Vibrational levels v = 0 to 8 of ⁹Be¹²C⁺

The ⁴Σ⁻ state of ⁹Be¹²C⁺, not rotating and with electron spin ignored, is modelled in cm⁻¹ on the whole line by

H = −9.466 d²/dx² + V, V = 32720y² + 1800y³ − 3300y⁴ − 3900y⁵ + 3900y⁶, y = 1 − e⁻ˣ < 1.

Here x = 1.7(r − 1.589) for a bond length r in Å, and the reduced mass 5.1468 u gives the kinetic coefficient K = 9.466. V was fitted to CCSD(T)/def2-TZVPP energies from 1.32 to 2.06 Å (rms error 10 cm⁻¹ about its unrounded minimum) and made to keep a single well outside that range; the rounded numbers define H.

Enclose the eigenvalues E₀ < … < E₈. Could a single Morse curve have these 9 levels? All claims are about this model, not about experiment.

Bounds, including derived ones and any figure marked "at least", are rounded outwards (lower ones down, upper ones up). Unless stated otherwise, widths and differences come from the printed numbers.

A lower bound on E₈ from a trial function needs one on E₉ first. The Morse curve M = 31200y² lies under V, since V − M ≈ 1520y² + 1800y³ − 3300y⁴ − 3900y⁵ + 3900y⁶ is never negative for y ≤ 1 (Sturm's theorem). Its levels, 1086.902(v + ½) − 9.466(v + ½)², are lower bounds by the min–max principle: E₀ ≥ 541.0, E₁ ≥ 1609.0, E₂ ≥ 2658.0, E₃ ≥ 3688.1, E₄ ≥ 4699.3, E₅ ≥ 5691.6, E₆ ≥ 6664.9, E₇ ≥ 7619.3, E₈ ≥ 8554.7 and E₉ ≥ 9471.2.

As trial functions take φ_v = exp(−(57.95 − v)x − 58.3e⁻ˣ) L_v^(115.9 − 2v)(116.6e⁻ˣ), with L a Laguerre polynomial. They are the eigenfunctions of a Morse curve close to 32174(y + 0.00257)², and their mean energies ε and variances σ² are rational. Kato's inequalities, ε − σ²/(β − ε) ≤ E_v ≤ ε + σ²/(ε − α) for E_(v−1) ≤ α < ε < β ≤ E_(v+1), pass each level's best bound so far to its neighbour. Going down, the first step is 8732.061 − 312.2/(9471.2 − 8732.061) for E₈. Going up from E₀ ≤ 553.74, the first step is 1646.495 + 296.2/1092.755 for E₁.

v | ε | σ² | lower | upper
0 | 553.738 | 159.3 | 553.59 | 553.74
1 | 1646.495 | 296.2 | 1646.21 | 1646.77
2 | 2719.082 | 290.8 | 2718.80 | 2719.36
3 | 3771.517 | 253.6 | 3771.27 | 3771.76
4 | 4803.819 | 229.8 | 4803.59 | 4804.05
5 | 5816.005 | 227.9 | 5815.77 | 5816.23
6 | 6808.094 | 242.0 | 6807.84 | 6808.34
7 | 7780.107 | 267.6 | 7779.82 | 7780.39
8 | 8732.061 | 312.2 | 8731.63 | 8732.39

Lehmann's method uses all functions at once: if (H − λ)(H − 9471.2) is negative on a j-dimensional space, at least j levels lie between λ and 9471.2, and as at most 9 lie below that, E_(9−j) > λ. Take exp(−(49.95 + k)x − 58.3e⁻ˣ) for k = 0, …, N − 1, which span φ₀ to φ₈ at N = 9. With Ritz values from above, the widths for some of the levels, in parts per million of the fundamental (1093 cm⁻¹), are as follows. The first row is the table above, and the others are taken before rounding. Only the first row's time includes optimizing the exponents.

functions | E₀ | E₁ | E₄ | E₆ | E₇ | E₈ | time
one each | 140 | 510 | 420 | 460 | 520 | 700 | 1.1 s
N = 9 | <0.001 | 0.0053 | 8.4 | 50 | 92 | 280 | 10 ms
N = 13 | <0.001 | <0.001 | 0.0010 | 0.24 | 4.6 | 160 | 20 ms
N = 17 | <0.001 | <0.001 | <0.001 | <0.001 | 0.0015 | 0.014 | 20 ms

For v = 2, 3 and 4, ε is provably below E_v (by up to 0.018), so the mean alone would have been a false upper bound. The best of these enclosures for ⁹Be¹²C⁺, rounded outwards, are:

v | E_v | E_v − 2E_(v−1) + E_(v−2)
0 | [553.6132, 553.6133] | –
1 | [1646.4763, 1646.4764] | –
2 | [2719.0992, 2719.0993] | [−20.2404, −20.2400]
3 | [3771.5346, 3771.5347] | [−20.1877, −20.1873]
4 | [4803.8238, 4803.8239] | [−20.1464, −20.1460]
5 | [5815.9982, 5815.9983] | [−20.1150, −20.1146]
6 | [6808.0805, 6808.0806] | [−20.0923, −20.0919]
7 | [7780.0870, 7780.0871] | [−20.0760, −20.0756]
8 | [8732.0285, 8732.0286] | [−20.0652, −20.0648]

A Morse spectrum has equal second differences, so these levels are not one. Extrapolating it from the lowest three gives 28E₂ − 48E₁ + 21E₀ for v = 8. That lies in [8729.7876, 8729.7973], and is too low by at least 2.2 cm⁻¹.

Gaps and ratios use the printed bounds unless stated. Intermediate decimals and uncertified values are each rounded from full precision.